A renormalized lower bound for the Heisenberg chain with second-neighbour Ising bonds

Each site n ∈ ℤ has a spin ½, with Pauli matrices Xₙ, Yₙ, Zₙ, and

H = Σₙ [XₙXₙ₊₁ + YₙYₙ₊₁ + ZₙZₙ₊₁ − 0.25 ZₙZₙ₊₂].

Bound the ground-state energy per site, e, by consistent marginals that a matrix-product tensor compresses.

Bounds are rounded outwards (lower ones down, upper ones up). Gaps come from the printed numbers.

Turning every second spin by π about y makes the summand −XₙXₙ₊₁ + YₙYₙ₊₁ − ZₙZₙ₊₁ − 0.25 ZₙZₙ₊₂, and all below is in that frame. Take the matrix-product state with A(↑) = [[2, 0], [0, 0]] and A(↓) = [[0, 1], [1, 0]]. On the entries 11, 12, 22 of a symmetric M, its transfer map M → ΣAMAᵀ is [[4, 0, 1], [0, 1, 0], [1, 0, 0]], with leading eigenvalue 2 + √5 ≈ 4.24. Contracting with the fixed point [[0.809, 0], [0, 0.191]] (shown rounded) on both sides gives ⟨XₙXₙ₊₁⟩ = 0.42229, ⟨YₙYₙ₊₁⟩ = −0.42229, ⟨ZₙZₙ₊₁⟩ = 0.80062 and ⟨ZₙZₙ₊₂⟩ = 0.61235, so e ≤ −1.7982. Bond dimension χ = 48 gives e ≤ −1.8518. The best product state found has −1.2500, which puts the correlation energy at about 0.6018. Gaps to −1.8518, in brackets below, are fractions of that.

Minimizing the energy over density matrices of a window whose left and right marginals agree gives e ≥ −2.101 on 3 sites (41%), −2.101 on 4 (41%), −1.956 on 5 (17%), −1.956 on 6 (17%), −1.909 on 7 (9.5%) and −1.909 on 8 (9.5%), the last in 11 s.

Beyond six sites, keep only ω = (1⊗W⊗1)ρ(1⊗W⊗1)ᵀ, of side 4χ², where W sends the inner spins to the product of their matrices: ↑↑ → [[4, 0], [0, 0]], ↑↓ → [[0, 2], [0, 0]], ↓↑ → [[0, 0], [2, 0]], ↓↓ → [[1, 0], [0, 1]], and so on. If R and L multiply in one more spin's matrix on the right and on the left, the next length's ω′ ⪰ 0 has tr_right ω′ = (1⊗R)ω(1⊗R)ᵀ and tr_left ω′ = (L⊗1)ω(L⊗1)ᵀ. The state is also averaged over the rotation by π about z and the rotation by π about x, which the six-site ρ must respect. The true state meets all these conditions whatever the tensor, so each entry below is a lower bound on e. A column ends when it stalls, closes the gap or reaches a preset length.

sites | side of ρ | the tensor above | a χ = 3 tensor with energy −1.836 | a χ = 4 tensor with energy −1.8472
8 | 256 | −1.909 (9.5%), 0.1 s | −1.909 (9.5%), 0.3 s | −1.909 (9.5%), 2 s
12 | 4096 | −1.894 (7.0%), 0.2 s | −1.878 (4.4%), 0.8 s | −1.877 (4.2%), 14 s
16 | 65536 | −1.894 (7.0%), 0.2 s | −1.869 (2.9%), 2 s | −1.866 (2.4%), 25 s
24 | 2²⁴ | not run | −1.865 (2.2%), 3 s | −1.8594 (1.3%), 46 s
32 | 2³² | not run | −1.865 (2.2%), 5 s | not run

Compression leaves a gap of 0.0076 at best in this table, 7.5 times smaller than the 0.0572 of eight full sites. A random χ = 2 tensor gives −1.887 (5.8%) on 12 sites, which beats the tensor above there. Altogether −1.8594 ≤ e ≤ −1.8518. The lower bound comes from the table's entry for 24 sites and χ = 4, and the upper from the state with χ = 48, by separate certificates that are not printed.

uncertified mean, in the turned frame | optimum on 24 sites, χ = 4 | a trial state of large χ
XₙXₙ₊₁ | 0.5406 | 0.5340
YₙYₙ₊₁ | −0.5406 | −0.5340
ZₙZₙ₊₁ | 0.6793 | 0.6830
ZₙZₙ₊₂ | 0.3957 | 0.4030